A wire network of four cells at flux 1/2 per square

· · · 1 2 · ·
· · 1 1 1 · ·
· · 1 1 1 3 3
4 4 1 1 · · ·
· 4 · · · · ·

Equal digits mark the unit squares of one cell, and thin wires follow the cells' outlines. With f = 1/2 flux quanta per square, bound the lowest eigenvalue λ of (−i d/ds − a)², where a is the vector potential along a wire and junctions are Kirchhoff. In a superconductor, λ sets the Little–Parks shift of Tc.

Bounds are rounded outwards (lower ones down, upper ones up). Percentages come from the printed bounds.

From the picture's lower left corner, the junctions are at A(4, 5), B(5, 4), C(5, 3), D(2, 2), E(5, 2), F(2, 1). A ring of length P whose flux is δ from an integer costs at least (2πδ/P)². Share out each wire's kinetic energy among rings:

cells enclosed | wires | P | flux | level | share | share×level ≥
1 | AB′ AD BC CE DF EF | 14 | 9/2 | π²/196 | 3/10 | 0.0151
2 | AB AB′ | 4 | 1/2 | π²/16 | 1/10 | 0.0616
4 | DF DF′ | 8 | 3/2 | π²/64 | 1/10 | 0.0154
1, 3 | AB′ AD BC CE′ DF EF | 18 | 11/2 | π²/324 | 3/5 | 0.0182
1, 2, 4 | AB AD BC CE DF′ EF | 20 | 13/2 | π²/400 | 1/10 | 0.0024

No wire's shares may exceed 1 in all, and each wire collects share×level from every ring through it. The phase θ is for later.

wire | cells beside it | ℓ | θ = 2πf∫x dy | share used | cost per probability
AB | 2 | 2 | −5π | 1/5 | 0.0616 + 0.0024 = 0.0640
AB′ | 1, 2 | 2 | −4π | 1 | 0.0151 + 0.0616 + 0.0182 = 0.0949
AD | 1 | 5 | −7π | 1 | 0.0151 + 0.0182 + 0.0024 = 0.0357
BC | 1 | 1 | −5π | 1 | 0.0151 + 0.0182 + 0.0024 = 0.0357
CE | 1, 3 | 1 | −5π | 2/5 | 0.0151 + 0.0024 = 0.0175
CE′ | 3 | 5 | −7π | 3/5 | 0.0182
DF | 1, 4 | 1 | −2π | 1 | 0.0151 + 0.0154 + 0.0182 = 0.0487
DF′ | 4 | 7 | π | 1/5 | 0.0154 + 0.0024 = 0.0178
EF | 1 | 4 | −4π | 1 | 0.0151 + 0.0182 + 0.0024 = 0.0357

The cheapest wire bounds the whole, so λ ≥ 0.0175, set by CE. From above, London's trial state has constant modulus. If its phase winds (4, 1, 1, 2) times around the cells, its loop currents 2πj obey Kirchhoff's equations, with lengths as resistances and winding − flux as the source:

14j₁ − 2j₂ − j₃ − j₄ = 4 − 9/2
−2j₁ + 4j₂ = 1 − 1/2
−j₁ + 6j₃ = 1 − 1
−j₁ + 8j₄ = 2 − 3/2

Thus j ≈ (−0.01475, 0.11762, −0.00246, 0.06066), and Σj×(right side) ≈ 0.09652. Times 4π², over the total length 28, this gives λ ≤ 0.1361. The windings (4, 1, 1, 1) give the next-lowest value, 0.1431.

Solving on each wire gives an exact count. The levels below k² number Σ⌊kℓ/π⌋ plus the negative pivots of the Hermitian matrix with diagonal Σ cot kℓ and off-diagonals −Σexp(iθ)/sin kℓ.

Here every kℓ is below π, so only the pivots count.

k | pivots, A to F | count
0.2436 | 4.14, 7.80, 6.21, 3.98, 0.698, 0.0027 | 0
0.2437 | 4.14, 7.80, 6.21, 3.98, 0.696, −0.0043 | 1

The count gives 0.059340 ≤ λ ≤ 0.059390. The rings reach 29% of that upper bound, and London's exceeds it by 129%.

The three methods at this and other fields:

flux f | rings' bound, best shares | λ | London's bound | windings
1/20 | 0.0137 | 0.0314 to 0.0315 | 0.0338 | (1, 0, 0, 0)
1/10 | 0.0123 | 0.0266 to 0.0267 | 0.0289 | (1, 0, 0, 0)
1/5 | 0.0188 | 0.0662 to 0.0663 | 0.0807 | (2, 0, 0, 1)
3/10 | 0.0119 | 0.0294 to 0.0295 | 0.0770 | (3, 0, 1, 1)
2/5 | 0.0187 | 0.0385 to 0.0386 | 0.0777 | (4, 0, 1, 1)
1/2 | 0.0181 | 0.059340 to 0.059390 | 0.137 | (4, 1, 1, 2)